Casimir bounds for Fe₆Mn₂ as an 8-site fragment of the triangular lattice

Sites 1, 2, 4, 5, 6, 7 are Fe³⁺ (s = 5/2); sites 3, 8 are Mn³⁺ (s = 2). H = Σ J Sᵢ·Sⱼ over 10 bonds (model values, cm⁻¹):
J = 60 on 1–5, 2–5, 4–5, 5–7
J = 40 on 1–2, 1–4, 4–6
J = 30 on 6–8
J = 10 on 3–4, 3–6
Bound E₀, the lowest of its 1,166,400 energies, by splitting H into solvable pieces.

Bounds are rounded outwards (lower ones down, upper ones up). Gaps, the slack and its shares come from the printed numbers.

If H is a sum of pieces, E₀ is at least the sum of their lowest eigenvalues. S(A) sums the spins on the sites A, so S(A)² = Σ s(s+1) + 2Σ Sᵢ·Sⱼ. Two such spins of sizes a and b, coupled to c (written a ⊗ b → c), have S(A)·S(B) = [c(c+1) − a(a+1) − b(b+1)]/2.

Minimizing each bond, E₀ ≥ −3×40×(5/2)×(5/2 + 1) − 4×60×(5/2)×(5/2 + 1) − 2×10×2×(5/2 + 1) − 30×2×(5/2 + 1) = −3500. That would need S₅·S(1,2,4,7) = −4×8.75 = −35, below its minimum −27.5.

A star is a site with some of its neighbours. A linear program shares the couplings among stars:
  50 S₅·S(1,2,4,7) ≥ −50×(5/2)×(10 + 1) = −1375
  10 S₄·S(3,5,6) ≥ −10×(5/2)×(7 + 1) = −200
  10 S₅·S(1,2,7) ≥ −10×(5/2)×(15/2 + 1) = −212.5
  10 S₆·S(3,4,8) ≥ −10×(5/2)×(13/2 + 1) = −187.5
  40 S₁·S(2,4) ≥ −40×(5/2)×(5 + 1) = −600
  20 S₆·S(4,8) ≥ −20×(5/2)×(9/2 + 1) = −275
Pairs in several pieces get their full J: 50 + 10 = 60 on 1–5, 2–5, 4–5, 5–7; 20 + 2×10 = 40 on 4–6; 20 + 10 = 30 on 6–8. So E₀ ≥ −1375 − 200 − 212.5 − 187.5 − 600 − 275 = −2850. No weights do better: ⟨Sᵢ·Sⱼ⟩ = −8.75 on 1–2, 5–7; −6.25 on 1–4, 1–5, 2–5, 4–5; −7 on 3–4, 6–8; −5 on 3–6; −6.75 on 4–6 obeys all such inequalities at this energy. But it makes S(1,2,5)² = 26.25 + 2×(−8.75 − 2×6.25) = −16.25, below its minimum 0.75.

Adding triangles:
  10 S₁·S(2,4) ≥ −10×(5/2)×(5 + 1) = −150
  15 S(1,2,5)² ≥ 15×(1/2)×(3/2) = 11.25
  15 S(1,4,5)² ≥ 15×(1/2)×(3/2) = 11.25
  5 S(3,4,6)² ≥ 0
  30 S₅·S(2,7) ≥ −30×(5/2)×(5 + 1) = −450
  30 S₅·S(4,7) ≥ −30×(5/2)×(5 + 1) = −450
  30 S₆·S(4,8) ≥ −30×(5/2)×(9/2 + 1) = −412.5
Pairs in several pieces get their full J: 30 + 10 = 40 on 1–2, 1–4, 4–6; 2×30 = 60 on 1–5, 2–5, 4–5, 5–7. Subtract the squares' s(s+1) terms, 100×8.75 + 5×6 = 905. So E₀ ≥ −150 + 11.25 + 11.25 − 450 − 450 − 412.5 − 905 = −2345. Bicliques such as S(1,5)·S(2,4) gain nothing.

S(A)², S(B)² and S(A)·S(B) commute, so mixed pieces are solvable too, bonded or not:
  60 S₅·S(1,2,4,7) + 12 S(1,2,4,7)² is least at 5/2 ⊗ 6 → 7/2: 60×(−17.5) + 12×42 = −546
  4 S₆·S(3,4,8) + S(3,4,8)² is least at 5/2 ⊗ 9/2 → 2: 4×(−13.75) + 24.75 = −30.25
  −24 S₇·S(1,2,4) + 8 S(1,2,4)² is least at 5/2 ⊗ 7/2 → 6: −24×8.75 + 8×15.75 = −84
  6 S₃·S(4,6) + 5 S(4,6)² is least at 2 ⊗ 1 → 1: 6×(−3) + 5×2 = −8
  26 S₆·S(4,8) ≥ −26×(5/2)×(9/2 + 1) = −357.5
  −2 S₈·S(3,4) + S(3,4)² is least at 2 ⊗ 3/2 → 7/2: −2×3 + 3.75 = −2.25
  −40 S₂·S₄ ≥ −40×(5/2)×(5/2) = −250
Pairs in several pieces get their full J: 24 + 16 = 40 on 1–2, 1–4; 24 − 24 = 0 on 1–7, 2–7, 4–7; 24 + 16 − 40 = 0 on 2–4; 6 + 2×2 = 10 on 3–4; 6 + 4 = 10 on 3–6; 2 − 2 = 0 on 3–8, 4–8; 26 + 10 + 4 = 40 on 4–6; 26 + 4 = 30 on 6–8. Subtract the squares' s(s+1) terms, 84×8.75 + 3×6 = 753. So E₀ ≥ −546 − 30.25 − 84 − 8 − 357.5 − 2.25 − 250 − 753 = −2031.

Any state's mean energy bounds E₀ from above. A collinear state with 2, 4, 7, 8 down frustrates 1–5, 3–6 and gives −3×375 − 3×250 − 150 − 50 + 50 + 375 = −1650. In a coupled state Sᵢ acts as gᵢS(A) (projection theorem), with g = 1 at first. Joining A to B adds the energy K times the product S(A)·S(B), where K = Σ J gᵢgⱼ over the bonds between them:
  Align S(1,6) to 5: g = 1/2.
  Align S(2,4) to 5: g = 1/2.
  Align S(3,5) to 9/2: g = 4/9 for s = 2 and 5/9 for s = 5/2.
  S(3,5) with S₇, 9/2 ⊗ 5/2 → 2: product (6 − 24.75 − 8.75)/2 = −13.75, K = 60×(5/9) = 100/3, energy −1375/3; g scales by (24.75 − 13.75)/6 = 11/6 and −5/6.
  S(1,6) with S₈, 5 ⊗ 2 → 3: product (12 − 30 − 6)/2 = −12, K = 30×(1/2) = 15, energy −180; g scales by (30 − 12)/12 = 3/2 and −1/2.
  S(1,6,8) with S(3,5,7), 3 ⊗ 2 → 5: product (30 − 12 − 6)/2 = 6, K = 60×(3/4)×(55/54) + 10×(3/4)×(22/27) = 935/18, energy 935/3; g scales by (12 + 6)/30 = 3/5 and 2/5.
  S(1,3,5,6,7,8) with S(2,4), 5 ⊗ 5 → 0: product (0 − 30 − 30)/2 = −30, K = 3×40×(9/20)×(1/2) + 10×(44/135)×(1/2) + 2×60×(11/27)×(1/2) = 1433/27, energy −14330/9.
So E₀ ≤ −1375/3 − 180 + 935/3 − 14330/9 = −17270/9, with S = 0.

method | certified E₀ | relative gap to −1966.6
10 bonds | ≥ −3500.0 | 78%
+ 32 stars | ≥ −2850.0 | 45%
+ 3 triangles | ≥ −2345.0 | 19%
+ 1 biclique | ≥ −2345.0 | 19%
7 pieces as above | ≥ −2031.0 | 3.3%
best mixed pieces found (0.6 s) | ≥ −2030.1 | 3.2%
SDP, ⟨O†O⟩ ≥ 0 for O linear in the spins (28 moments, <0.1 s) | ≥ −2368.7 | 20%
SDP, O quadratic (434 moments, 0.2 s) | ≥ −1975.8 | 0.47%
collinear | ≤ −1650.0 | 16%
coupled | ≤ −1918.8 | 2.4%
matrix-product state (80 multiplets kept, S = 3, 2 s) | ≤ −1966.6 | 0

Uncertified ⟨Sᵢ·Sⱼ⟩ in the matrix-product state (coupled state in brackets): −5.98 (−6.75) on 1–2, −5.43 (−6.75) on 1–4, 1.88 (4.58) on 1–5, −5.94 (−6.11) on 2–5, −1.67 (−4.89) on 3–4, 0.47 (3.67) on 3–6, −5.83 (−6.11) on 4–5, −6.83 (−6.75) on 4–6, −7.40 (−7.64) on 5–7, −6.26 (−6.00) on 6–8. The last split's slack, −1966.6 + 2031 = 64.4, divides among its pieces by how far their means in that state (from unrounded correlations) exceed their minima:
piece | mean | minimum | share
6 S₃·S(4,6) + 5 S(4,6)² | 12 | −8 | 31%
26 S₆·S(4,8) | −340.4 | −357.5 | 27%
−40 S₂·S₄ | −243.8 | −250 | 10%
4 S₆·S(3,4,8) + S(3,4,8)² | −24.6 | −30.25 | 9%
60 S₅·S(1,2,4,7) + 12 S(1,2,4,7)² | −540.8 | −546 | 8%
−2 S₈·S(3,4) + S(3,4)² | 2.9 | −2.25 | 8%
−24 S₇·S(1,2,4) + 8 S(1,2,4)² | −79.0 | −84 | 8%
Rounding makes the shares total 101%.